Six protons in the 0h11/2 shell with a 1/r repulsion: bounds on the lowest I = 0 level

Six protons occupy one j = 11/2 orbit, a finite basis of 12 states. In MeV,
H = 2 n₀ + 1.75 n₂ + 1.58 n₄ + 1.48 n₆ + 1.44 n₈ + 1.48 n₁₀,
where n_J counts the pairs of angular momentum J = 0, 2, …, 10. The pair energies are the matrix elements of 1/r between oscillator orbitals, scaled and rounded. Bound E, the lowest of the three levels with total spin I = 0.

After allowing for any numerical error, bounds are rounded outwards (lower ones down, upper ones up), and the certificate's collected terms down. Gaps and percentages come from the printed numbers.

⟨H⟩ depends only on the mean n_J ≥ 0, so minimizing it under any conditions that every state obeys bounds E from below. There are 6·5/2 = 15 pairs, so E ≥ 15·1.44 = 21.6. Written as a sum over pairs, I² fixes X = 6 n₂ + 20 n₄ + 42 n₆ + 72 n₈ + 110 n₁₀ at I(I + 1) + 6·4·j(j + 1) = 858. These sum rules give 21.896, at n₆ = 37/5 and n₈ = 38/5.

The square of the rank-k multipole operator (k = 2, …, 11) can't be negative. Recoupled into pairs, it is G_k = 6 + 2 Σ R_k(J) n_J ≥ 0, with R_k(J) = −12{11/2 11/2 J; 11/2 11/2 k} (a 6j symbol). With v particles unpaired (the seniority), the quasi-spin Casimir gives n₀ = (6 − v)(8 − v)/24. The levels divide into 1 with v = 0, 1 with v = 4 and 1 with v = 6, so n₀ ≤ 2.

Of these 11 inequalities the minimum violates three. Each step imposes the violated one that raises the bound most. Bounds come from the unrounded minima.
1. G₂ = 6 + (10010 n₀ + 7562 n₂ + 2690 n₄ − 2590 n₆ − 5110 n₈ − 550 n₁₀)/5005 is −5.59 there. Imposing G₂ ≥ 0 gives E ≥ 22.233, at n₄ = 1/3, n₆ = 381/34 and n₁₀ ≈ 3.46. In its place, G₈ (which was −1.7) would give 21.984 and G₉ (which was −1.0) would give 21.959.
2. G₉ = 6 − (646646 n₀ − 260338 n₂ + 35853 n₄ + 250705 n₆ + 53767 n₈ + 1859 n₁₀)/323323 is −2.75 there. Imposing G₉ ≥ 0 gives E ≥ 22.294, at n₄ ≈ 2.32, n₆ ≈ 6.65, n₈ ≈ 3.45 and n₁₀ ≈ 2.58. In its place, G₅ (which was −3.7) would give 22.268.
Now all 11 hold. For a certificate, subtract the conditions with rounded multipliers, collect terms, and give all 15 pairs the lowest coefficient:
H ≥ H − 0.0673 G₂ − 0.0221 G₉ + 0.000653 (X − 858)
≥ −1.09668 + 1.90960 n₀ + 1.63444 n₂ + 1.55933 n₄ + 1.55938 n₆ + 1.55940 n₈ + 1.55935 n₁₀
≥ −1.09668 + 15·1.55933 ≥ 22.293. The unrounded certificate, which isn't printed, proves the stronger 22.294.
Leaving out one group at a time, the linear program falls to 21.959 without the even-rank G_k and to 22.233 without the odd-rank G_k, and can spare seniority.

Trial states in this sector bound E from above. The one of seniority 0, with n_J ≈ 2.00, 1.00, 1.80, 2.60, 3.40, 4.20, gives E ≤ 23.555. One of greatest G₂, with n_J ≈ 1.79, 0.77, 2.89, 2.35, 2.50, 4.70, gives E ≤ 23.529. The best I = 0 vector in 58 determinants (50 ms), with n_J ≈ 0.36, 1.65, 1.87, 2.17, 6.96, 1.98, gives E ≤ 22.744. The best vector's excess of 0.451 MeV over 22.293 comes from the certificate's terms (multiplier times value in the unrounded state), led by 0.35027·0.364 for n₀ (28%), 0.07511·1.65 for n₂ (27%), 0.0673·1.78 for G₂ (27%) and 0.0221·3.54 for G₉ (17%). The other 1% is rounding and smaller terms.

For O of the form a†a†a† (T1) or a†a†a (T2), the three-body terms of O†O + OO† ≥ 0 cancel, which leaves 28 matrix conditions on the n_J, of size ≤ 6. Step 2 violates 13, above all T1 at rank 9/2. That one implies −33 n₀ + 237 n₂ + 35 n₄ − 29 n₆ − 33 n₈ + 15 n₁₀ ≥ 0, where step 2 has −187, and this cut alone gives 22.407. With all 28, a minimum (uncertified) has n_J ≈ 0.00, 0.81, 3.40, 3.03, 5.15, 2.61.
conditions | E ≥ | gap | time
sum rules | 21.896 | 151% | <1 ms
linear program | 22.294 | 80% | <1 ms
+ T1 | 22.534 | 38% | 20 ms
+ T2 | 22.553 | 34% | 50 ms
Gaps to the upper bound are shares of the 0.56 MeV spread of the pair energies. So 22.553 ≤ E ≤ 22.744 MeV, with the lower bound from the T2 row, whose own certificate isn't printed.

Nearby spins have these numbers of levels, two lower bounds and upper bound.
I | levels | linear program | + T1, T2 | E ≤
0 | 3 | 22.294 | 22.553 | 22.744
2 | 4 | 22.290 | 22.516 | 22.552
3 | 3 | 22.286 | 22.482 | 22.596
4 | 6 | 22.280 | 22.459 | 22.494
5 | 3 | 22.274 | 22.448 | 22.689
6 | 7 | 22.266 | 22.439 | 22.516
7 | 4 | 22.257 | 22.429 | 22.449
8 | 6 | 22.246 | 22.417 | 22.450
A further trial vector, of unrestricted spin, puts the ground state at or below 22.224. Run on all 17 possible spins, listed or not, the linear program leaves I = 10, 11, 12, 13, 14, 15 or 18 for it, the least bound among the rest being 22.235 at I = 9. Adding T1 and T2 proves that I = 18, the least bound among the rest being 22.259 at I = 16, where only the linear program was run.